Ising model on the breathing kagome lattice, with J₁, J₂, J₄ and J₄′

The infinite breathing kagome lattice has sites (0,0), (2,0), (0,2), repeated with periods (5,0) and (0,5), with metric R² = x² + xy + y². Each site has a spin σ = ±1, and H = Σ J σᵢσⱼ, counting each pair once, with couplings labelled by symmetry class.

class | R² | example | pairs per site
1 | 4 | (0,0) to (2,0) | 1
2 | 9 | (−3,0) to (0,0) | 1
4 | 25 | (0,0) to (5,0) | 2
4′ | 25 | (0,2) to (5,2) | 1

Bound the ground-state energy per site, E₀, for (J₁, J₂, J₄, J₄′) = (4, 1, 2, −1), (4, −1, 1, −1), (5, 3, 1, 2), (20, 7, 2, −5) and (10, −1, 3, 1).

With spatial averages C = ⟨σᵢσⱼ⟩, the energy per site is E = J₁C₁ + J₂C₂ + 2J₄C₄ + J₄′C₄′. An inequality that holds in every state of a small cluster can be averaged over all the cluster's symmetry images. That makes it a linear constraint on these moments in any configuration, periodic or not. Below, a, b, c, … are the values on a cluster's sites, in order, and brackets give the classes of their pairs. Each step adds a constraint that the last optimum violates, and minimizes E again. The steps were picked from a wider search, with the final certificate known.

For (4, 1, 2, −1), E = 4C₁ + C₂ + 4C₄ − C₄′. Term by term, E ≥ −10 at the moments (C₁, C₂, C₄, C₄′) = (−1, −1, −1, 1).
On the equilateral triangle a (0,0), b (2,0), c (0,2) [all pairs in class 1], ⟨(a+b+c)²⟩ = 3 + 6C₁ ≥ 1, as the sum is odd, so L₁ = 1 + 3C₁ ≥ 0. It was −2 at the last optimum; now linear programming gives E ≥ −22/3 at (−1/3, −1, −1, 1).
On the straight row a (−3,0), b (0,0), c (2,0) [bc in class 1; ab in 2; ac in 4], (a+b+c)² ≥ 1 gives L₂ = 1 + C₁ + C₂ + C₄ ≥ 0. It was −4/3; now E ≥ −6 at (−1/3, 1/3, −1, 1).
On the parallelogram a (0,2), b (5,2), c (5,0), d (0,0) [bc, da in 1; cd in 4; ab in 4′], one of a = b, b ≠ c, c ≠ d, d ≠ a must fail. Their failure rates obey (1 − C₄′)/2 + 2(1 + C₁)/2 + (1 + C₄)/2 ≥ 1, or L₃ = 2 + 2C₁ + C₄ − C₄′ ≥ 0. It was −2/3; now E ≥ −16/3 at (−1/3, 1/3, −1, 1/3).
On (0,0), (5,0), (0,5) [ab, ac in 4; bc in 4′], (a+b+c)² ≥ 1 gives L₄ = 1 + 2C₄ + C₄′ ≥ 0. It was −2/3; now E ≥ −5 at (0, 0, −1, 1).
The certificate is E + 5 = L₂ + (3/2)L₃ + (1/2)L₄ + (1/2)(1 + C₄), in which no term is negative. From above, a search of periodic cells suggests σ = −1 only at (0,0), (2,0), (0,2), (5,2), (2,5), (5,5), with periods (10,0), (0,10) (12-site cell). Per cell 6 of 12, 6 of 12, 24 of 24 and 0 of 12 pairs are antiparallel, which matches the optimum, so E₀ = −5.
Relative to the ordering energy (a uniformly random configuration’s energy minus this one’s), 5, the gap went 100%, 47%, 20%, 6.7%, 0, and dropping one constraint reopens it to 20% (L₂), 20% (L₃) or 6.7% (L₄). For general couplings the multipliers are J₂ on L₂, (J₁ − J₂)/2 on L₃, (J₁ − J₂ + 2J₄′)/2 on L₄ and (J₂ + 4J₄ − 3J₁ − 4J₄′)/2 on (1 + C₄). Varying J₄′ alone, the proof holds for −3/2 ≤ J₄′ ≤ −3/4.

For (4, −1, 1, −1), E = 4C₁ − C₂ + 2C₄ − C₄′. With L₁ to L₄, E ≥ −40/9 at (−1/3, 1, −7/9, 5/9).
On the sites of L₂, (a−b+c)² ≥ 1 gives L₅ = 1 − C₁ − C₂ + C₄ ≥ 0. It was −4/9; now E ≥ −4 at (−1/3, 1, −1/3, 1).
On a (5,2), b (2,5), c (2,0), d (0,2) [cd in 1; ab in 2; bc, da in 4′], one of a = b, b = c, c ≠ d, d = a must fail. Their failure rates obey (1 − C₂)/2 + 2(1 − C₄′)/2 + (1 + C₁)/2 ≥ 1, or L₆ = 2 + C₁ − C₂ − 2C₄′ ≥ 0. It was −4/3, but (−1/3, 5/9, −7/9, 5/9) still reaches −4.
On a (0,−3), b (−3,0), c (2,0), d (0,2) [cd in 1; ab in 2; bc, da in 4], one of a = b, b ≠ c, c ≠ d, d ≠ a must fail. Their failure rates obey (1 − C₂)/2 + 2(1 + C₄)/2 + (1 + C₁)/2 ≥ 1, or L₇ = 2 + C₁ − C₂ + 2C₄ ≥ 0. It was −4/9; now E ≥ −11/3 at (−1/3, 1/3, −2/3, 2/3).
The certificate is E + 11/3 = (2/3)L₁ + (1/2)L₃ + (1/4)L₆ + (3/4)L₇. Take σ = +1 only at (0,0), (0,2), (5,2), (2,5), (5,5), with periods (10,0), (0,10) (12-site cell). Per cell 8 of 12, 4 of 12, 20 of 24 and 2 of 12 pairs are antiparallel, which matches the optimum, so E₀ = −11/3.
Relative to the ordering energy, 11/3, the gap went 21%, 9.1%, 9.1%, 0, and dropping one constraint reopens it to 36% (L₁), 3.0% (L₃), 9.1% (L₆) or 9.1% (L₇). The simpler choice of σ = −1 only where y ≡ 0, 7 mod 10 (6-site cell) has moments (−1/3, 1, −1/3, −1/3), so the certificate's nonzero terms are L₃ = 4/3 and L₆ = 4/3, and it lies (1/2)·(4/3) + (1/4)·(4/3) = 1 above the lower bound.

For (5, 3, 1, 2), E = 5C₁ + 3C₂ + 2C₄ + 2C₄′. With L₁ to L₇, E ≥ −6 at (−1/3, −1, 1/3, −1).
On (0,−3), (−3,0), (0,0) [all pairs in class 2], (a+b+c)² ≥ 1 gives L₈ = 1 + 3C₂ ≥ 0. It was −2; now E ≥ −14/3 at (−1/3, −1/3, 0, −1).
The certificate is E + 14/3 = (5/3)L₁ + L₄ + L₈ + (1 + C₄′). Take σ = −1 only at (5,−3), (−3,0), (0,0), (5,0), (0,2), (2,5), with periods (10,0), (0,10) (12-site cell). Per cell 8 of 12, 8 of 12, 12 of 24 and 12 of 12 pairs are antiparallel, which matches the optimum, so E₀ = −14/3.
Relative to the ordering energy, 14/3, the gap went 29%, 0, and dropping one constraint reopens it to 57% (L₁), 14% (L₄) or 29% (L₈). As C₄ = (1/2)L₄ − (1/2)(1 + C₄′), any configuration within ε of E₀ has −(1/2)ε ≤ C₄ ≤ (1/2)ε.

For (20, 7, 2, −5), E = 20C₁ + 7C₂ + 4C₄ − 5C₄′. With L₁ to L₈, E ≥ −46/3 at (−1/3, −1/3, −1/3, 1).
On a (0,−3), b (−3,0), c (0,0), d (2,0), e (−5,2), f (0,2), add these lines, whose means follow the arrows:
  2be + cd + cf + df → 5C₁
  ab + ac + bc → 3C₂
  af + bd → 2C₄
  −2ef → −2C₄′
  ad − bf → 0, in a further class 3, with R² = 19
Over 2⁶ states the least sum is −4, so L₉ = 4 + 5C₁ + 3C₂ + 2C₄ − 2C₄′ ≥ 0. It was −4/3; now E ≥ −38/3 at (−1/3, −1/3, 1/3, 1).
The certificate is E + 38/3 = (10/3)L₁ + (1/3)L₈ + 2L₉ + (1 − C₄′). Take σ = −1 only where 2x + y ≡ 0, 2, 5 mod 10 (6-site cell). Per cell 4 of 6, 4 of 6, 4 of 12 and 0 of 6 pairs are antiparallel, which matches the optimum, so E₀ = −38/3.
Relative to the ordering energy, 38/3, the gap went 21%, 0, and dropping one constraint reopens it to 46% (L₁), 3.5% (L₈) or 21% (L₉). For general couplings the multipliers are (J₁ − 5J₄)/3 on L₁, (J₂ − 3J₄)/3 on L₈, J₄ on L₉ and −2J₄ − J₄′ on (1 − C₄′). Varying J₄′ alone, the proof holds for J₄′ ≤ −4.

For (10, −1, 3, 1), E = 10C₁ − C₂ + 6C₄ + C₄′. With L₁ to L₉, E ≥ −68/9 at (−1/3, 1/9, −7/9, 5/9).
On a (0,0), b (2,0), c (5,0), d (7,0), e (0,2), f (5,2), g (0,5), k (2,5), l (0,7), add:
  ab + ae + be + cd + cf + df + gk + gl + kl → 9C₁
  bc + eg + fk → 3C₂
  ac + ag + bd + dk + el + fl → 6C₄
Over 2⁹ states the least sum is −6, so L₁₀ = 2 + 3C₁ + C₂ + 2C₄ ≥ 0. It was −4/9; now E ≥ −22/3 at (−1/3, 1/3, −2/3, 1/3).
The certificate is E + 22/3 = (7/3)L₁ + L₄ + (3/2)L₇ + (1/2)L₁₀. Take σ = −1 only at (−3,0), (0,0), (0,2), (5,2), (2,5), (5,5), with periods (10,0), (0,10) (12-site cell). Per cell 8 of 12, 4 of 12, 20 of 24 and 4 of 12 pairs are antiparallel, which matches the optimum, so E₀ = −22/3.
Relative to the ordering energy, 22/3, the gap went 3.0%, 0, and dropping one constraint reopens it to 64% (L₁), 18% (L₄), 9.1% (L₇) or 3.0% (L₁₀). As C₂ = 1/3 − (1/3)L₁ − (1/2)L₇ + (1/2)L₁₀, any configuration within ε of E₀ has 1/3 − (1/3)ε ≤ C₂ ≤ 1/3 + ε.

The searches whose results were kept took 0.4 s.